³⁶S in the d5/2–s1/2–d3/2 shell model with a quadrupole force, spin 0

³⁶S is modelled as eight protons outside an inert ²⁸O core, in the finite basis of the orbits 0d5/2, 1s1/2 and 0d3/2 at ε = 0, 3.5 and 6 MeV. They interact only through the force −0.12 MeV·(r₁r₂/b²)² P₂(cos θ₁₂) between distinct nucleons, for oscillator orbitals of length b. Bound E, the lowest of the 9 levels with spin I = 0.

Bounds are rounded outwards (lower ones down, upper ones up). Gaps come from the printed numbers.

Diagonal elements of the interaction V, in MeV:
d5/2–d5/2, J = 0, 2, 4: −0.336, −0.034, 0.168
d5/2–s1/2, J = 2, 3: −0.048, 0.240
d5/2–d3/2, J = 1…4: −0.210, −0.023, 0.240, −0.048
s1/2–s1/2, J = 0: 0
s1/2–d3/2, J = 1, 2: 0.240, 0.048
d3/2–d3/2, J = 0, 2: −0.294, 0.176
Between J = 0 pairs in d5/2, s1/2, d3/2, V ≈ [−0.336, −0.416, −0.103; −0.416, 0, −0.339; −0.103, −0.339, −0.294].

Average over all determinants of (d5/2)⁶ (s1/2)². Pair counts times means of the unrounded V are 15·0.067 for d5/2–d5/2 and 12·0.120 for d5/2–s1/2, with a mean of 0 for the other pair. With Σε = 7, this centroid, taken without regard to spin, is 9.45.

H is the sum over 28 pairs of V + (ε₁ + ε₂)/7, whose lowest eigenvalues are at least −0.475 (J = 0), −0.187 (J = 2), 0.137 (J = 4) and 0.361 (J = 2). So E ≥ 28·(−0.475) ≥ −13.30. By Yang's bound one pair state holds at most 8·6/(2·12) = 2 pairs, so filling the multiplets gives E ≥ 2·(−0.475) + 10·(−0.187) + 16·0.137 ≥ −0.63.

Minimizing ⟨H⟩ over two-body density matrices that obey necessary conditions gives a lower bound. Coupled to good angular momentum, the matrix has 30 entries, with ⟨I²⟩ = 0. D, Q and G require ⟨O†O⟩ ≥ 0 for O = aa, a†a† and a†a, and T1 and T2 require ⟨O†O + OO†⟩ ≥ 0 for a†a†a† and a†a†a, in blocks labelled by the rank of O. Where a row's optimum clearly violates a block not yet imposed, one is named.
conditions | blocks, largest size | E ≥ | gap | violated eigenvalue | time
D | 5, 5 | −1.0001 | 1322% | G(3): −3.9 | 20 ms
DQ | 10, 5 | 9.3366 | 7.4% | G(2): −0.017 | 30 ms
DG | 11, 8 | 9.3896 | 0.62% | – | 60 ms
DQG | 16, 8 | 9.3940 | 0.064% | – | 70 ms
+T1 | 22, 10 | 9.3941 | 0.051% | – | 0.1 s
+T2 | 29, 32 | 9.3944 | 0.013% | – | 0.3 s
From above, seniority 0 (5 states, 2 ms) gives 9.4137 and diagonalization (81 states, 10 ms) gives 9.3945. So 9.3944 ≤ E ≤ 9.3945 MeV, with the lower bound from the +T2 row, whose own certificate isn't printed. Gaps to that upper bound are shares of 0.786 MeV, the depth of V's lowest eigenvalue.

The orbits' occupations (uncertified), and the number of pairs in the fullest J = 0 state:
optimum | d5/2 | s1/2 | d3/2 | pairs
DQ | 5.98 | 1.98 | 0.04 | 1.02
DQG | 6.00 | 1.98 | 0.02 | 1.00
+T1 | 6.00 | 1.98 | 0.02 | 1.00
+T2 | 6.00 | 1.98 | 0.02 | 1.00
seniority 0 | 6.00 | 1.98 | 0.02 | 1.00
diagonalization | 6.00 | 1.98 | 0.02 | 1.00

With ⟨H⟩ ≤ 9.4 added, the last rung proves that the lowest state has, on average, 5.99 to 6.00 nucleons in d5/2, 1.96 to 2.00 in s1/2 and 0.00 to 0.05 in d3/2.